Weighted cluster bounds for the Hubbard model with exchange on the dimerized zigzag ladder at n = 1

Spin-½ electrons move on an infinite one-dimensional lattice with sites A and B in each cell. Each cell's bonds, with the far end's cell offset in brackets, are of three types:
  α (strong): A–B, with t = 1, J = 2
  β (weak): B–A(1), with t = 0.7, J = 0.98
  γ (second neighbours): A–A(1), B–B(1), with t = −0.2, J = 0.08
Each site has four bonds.

  H = Σ_bonds [−t T_ij + J S_i·S_j] + Σ_sites U d_i,

with T_ij = Σ_σ (c†_iσ c_jσ + h.c.), n_i = n_i↑ + n_i↓, d_i = n_i↑ n_i↓ and S_i the spin at i. Here U = 4. There is n = 1 electron per site, and e is the ground-state energy per site. How well do clusters of 2 to 8 sites bound e from below?

Bounds are rounded outwards (lower ones down, upper ones up), and levels are rounded down unless marked “about”. Unless stated otherwise, gaps and percentages come from the printed numbers.

Single bonds. Sharing each site's terms equally among its bonds writes H − μ Σ n_i, with μ = 1, as a sum of two-site operators h.
  α, 1 per cell: h = −T_12 + 2 S_1·S_2 + (d_1 + d_2) − 0.25(n_1 + n_2). With N = 0 to 4 electrons the lowest levels are 0, −1.25, −0.75 − 0.25√89 ≥ −3.1085, −0.75 and 1.
  β, 1 per cell: h = −0.7 T_12 + 0.98 S_1·S_2 + (d_1 + d_2) − 0.25(n_1 + n_2). The levels are 0, −0.95, −2.0145, −0.45 and 1.
  γ, 2 per cell: h = 0.2 T_12 + 0.08 S_1·S_2 + (d_1 + d_2) − 0.25(n_1 + n_2). The levels are 0, −0.45, −0.6941, 0.05 and 1.
A cell has ⟨Σ n_i⟩ = 2, so e ≥ [−3.1085 − 2.0145 + 2 × (−0.6941) + 1 × 2]/2 = −2.2556.

Upper bounds come from trial states. Uncorrelated sites, filled at random so as to minimize just the on-site terms, have energy 0. A Hartree–Fock state (local spins up to 0.42, hardly any net spin) gives e ≤ −0.69778. Matrix-product states of bond dimension 16 and 40 give e ≤ −1.13223 and −1.13225. A gap is the distance from a lower bound to −1.13225, relative to the energy 1.13225 gained over the uncorrelated sites.

Anderson's clusters. Averaging a ground state over the lattice's symmetries keeps its energy and gives equivalent terms equal means. All sites are equivalent. So if a cluster operator h has the same total coefficient, for each type of term, as one cell of H − μ Σ n_i, then 2e − 2μ = ⟨h⟩, which is at least the lowest level λ of h over all sectors of particle number and Sᶻ. Each bound has its own best μ, and a cluster's means refer to a mixture of the lowest states of h with the right density. The table gives the lower bound on e when each total is shared equally, and when the shares are optimized. Sites are named by position, so B1 is site B of cell 1.
row | sites | shape | bonds | largest sector | equal weights | optimized | gap | seconds
(a) | A0 B0 A1 | triangle | 1α 1β 1γ | 9 | −1.27288 | −1.19130 | 5.2% | <0.1
(b) | A0 B0 A1 B1 | two triangles | 2α 1β 2γ | 36 | −1.20936 | −1.18032 | 4.2% | <0.1
(c) | A0 B0 A1 B1 A2 | three triangles | 2α 2β 3γ | 100 | −1.20728 | −1.13955 | 0.64% | 0.3
(d) | A0 B0 A1 B1 A2 B2 | four triangles | 3α 2β 4γ | 400 | −1.16959 | −1.13835 | 0.54% | 0.5
(e) | A0 B0 A1 B1 A2 B2 A3 | five triangles | 3α 3β 5γ | 1225 | −1.18306 | −1.13354 | 0.11% | 4
(f) | A0 B0 A1 B1 A2 B2 A3 B3 | six triangles | 4α 3β 6γ | 4900 | −1.15659 | −1.13332 | 0.095% | 9
With equal weights (e) loses to some smaller cluster. Optimized, (c) with 5 sites beats every equal-weight row.

Number the sites as listed, from 1. Row (a) has bonds α 12, β 23, γ 13. Its optimized weights, at μ = 0.81, round to
  h = −T_12 − 0.7 T_23 + 0.4 T_13 + 2 S_1·S_2 + 0.98 S_2·S_3 + 0.16 S_1·S_3 + 0.38 d_1 + 7.72 d_2 − 0.1 d_3 + 0.93 n_1 − 2.69 n_2 + 0.14 n_3.
With 0, 1, 2, … electrons the lowest levels are about 0.00, −3.05, −3.999, −4.003, −4.007, −0.63, 4.76. The proved minimum gives e ≥ [−4.00686 + 0.81 × 2]/2 = −1.19343. A separate certificate, not shown, has less rounded coefficients, and its own minimum over all particle numbers gives −1.19130.

Row (b) has bonds α 12 34, β 23, γ 13 24. Its optimized weights, at μ = 1.1, round to
  h = −(T_12 + T_34)/2 − 0.7 T_23 + 0.4(T_13 + T_24)/2 + 2(S_1·S_2 + S_3·S_4)/2 + 0.98 S_2·S_3 + 0.16(S_1·S_3 + S_2·S_4)/2 − 0.61(d_1 + d_4)/2 + 8.61(d_2 + d_3)/2 + 1.09(n_1 + n_4)/2 − 3.29(n_2 + n_3)/2.
The levels are about 0.00, −2.38, −4.51, −4.33, −4.561, −3.68, −3.11, 0.09, 3.60. The proved minimum gives e ≥ [−4.56063 + 1.1 × 2]/2 ≥ −1.18032.

Row (c) has bonds α 12 34, β 23 45, γ 13 24 35. Its optimized weights, at μ = 1.275, round to
  h = −0.152 T_12 − 0.848 T_34 − 0.408 T_23 − 0.292 T_45 + 0.089 T_13 + 0.186 T_24 + 0.125 T_35 + 0.32 S_1·S_2 + 1.68 S_3·S_4 + 0.33 S_2·S_3 + 0.65 S_4·S_5 + 0.095 S_1·S_3 − 0.269 S_2·S_4 + 0.334 S_3·S_5 − 0.262 d_1 + 1.445 d_2 + 3.754 d_3 + 3.098 d_4 − 0.035 d_5 + 0.175 n_1 − 0.646 n_2 − 1.216 n_3 − 0.894 n_4 + 0.031 n_5.
The levels are about 0.00, −1.95, −3.99, −4.71, −4.829, −4.829, −4.828, −4.62, −3.81, −0.44, 2.90. The proved minimum gives e ≥ [−4.82950 + 1.275 × 2]/2 = −1.13975. A separate certificate with less rounded coefficients gives −1.13955.

Row (d) has bonds α 12 34 56, β 23 45, γ 13 24 35 46. In its certificate, at μ = 1.68, h is the sum over rows of the coefficient times the average of the operators.
operators | equal share | mean at equal shares (uncertified) | optimized coefficient, rounded
T_ij on α bonds, total −1:
  T_12, T_56 | 2/3 | 1.11 | −0.19
  T_34 | 1/3 | 1.06 | −0.81
T_ij on γ bonds, total 0.4:
  T_13, T_46 | 1/2 | −0.02 | 0.16
  T_24, T_35 | 1/2 | −0.02 | 0.24
d_i, total 8:
  d_1, d_6 | 1/3 | 0.05 | −0.3
  d_2, d_5 | 1/3 | 0.06 | 1.98
  d_3, d_4 | 1/3 | 0.06 | 6.32
S_i·S_j on α bonds, total 2:
  S_1·S_2, S_5·S_6 | 2/3 | −0.63 | 0.24
  S_3·S_4 | 1/3 | −0.59 | 1.76
S_i·S_j on γ bonds, total 0.16:
  S_1·S_3, S_4·S_6 | 1/2 | 0.11 | −0.1
  S_2·S_4, S_3·S_5 | 1/2 | 0.10 | 0.26
n_i, total −3.36:
  n_1, n_6 | 1/3 | 1.00 | 0.17
  n_2, n_5 | 1/3 | 1.00 | −0.91
  n_3, n_4 | 1/3 | 1.00 | −2.62
The terms that leave no choice add −0.7(T_23 + T_45)/2 + 0.98(S_2·S_3 + S_4·S_5)/2.
The levels are about 0.00, −2.15, −4.54, −5.07, −5.594, −5.593, −5.637, −5.58, −5.56, −5.01, −4.43, −1.48, 1.28. The proved minimum gives e ≥ [−5.63672 + 1.68 × 2]/2 = −1.13836. A separate certificate with less rounded coefficients gives −1.13835. Equal weights let ⟨T_12⟩ exceed ⟨T_34⟩ by 0.05, and the optimum brings both to about 1.13.

Reweighting (d) gains 0.03124, or 84% of its gap at equal weights. By the unrounded bounds of separate runs, reweighting only S_i·S_j gives 28% of that gain, only d_i gives 4%, only T_ij gives 1% and only n_i gives under 1%. Reweighting all but S_i·S_j gives 81%, all but d_i gives 66%, all but T_ij gives 89% and all but n_i gives 80%.

The gap 0.00610 of (d) splits among the terms of H by the difference of their uncertified means:
term | coefficient per site | mean in the bound | in the best trial state | part of the gap
T_ij on α bonds | −0.5 | 1.1274 | 1.1360 | −0.0043
T_ij on β bonds | −0.35 | 0.2991 | 0.2574 | 0.0146
T_ij on γ bonds | 0.2 | −0.0192 | −0.0206 | −0.0003
d_i | 4 | 0.0529 | 0.0519 | −0.0040
S_i·S_j on α bonds | 1 | −0.6340 | −0.6453 | −0.0113
S_i·S_j on β bonds | 0.49 | −0.1022 | −0.0767 | 0.0125
S_i·S_j on γ bonds | 0.08 | 0.0777 | 0.0638 | −0.0011

Result: −1.13332 ≤ e ≤ −1.13225, a gap of 0.095%. The lower bound comes from row (f), by a separate certificate that is not shown. The best mean-field energy found, −0.69778, is too high by 0.43447 to 0.43554.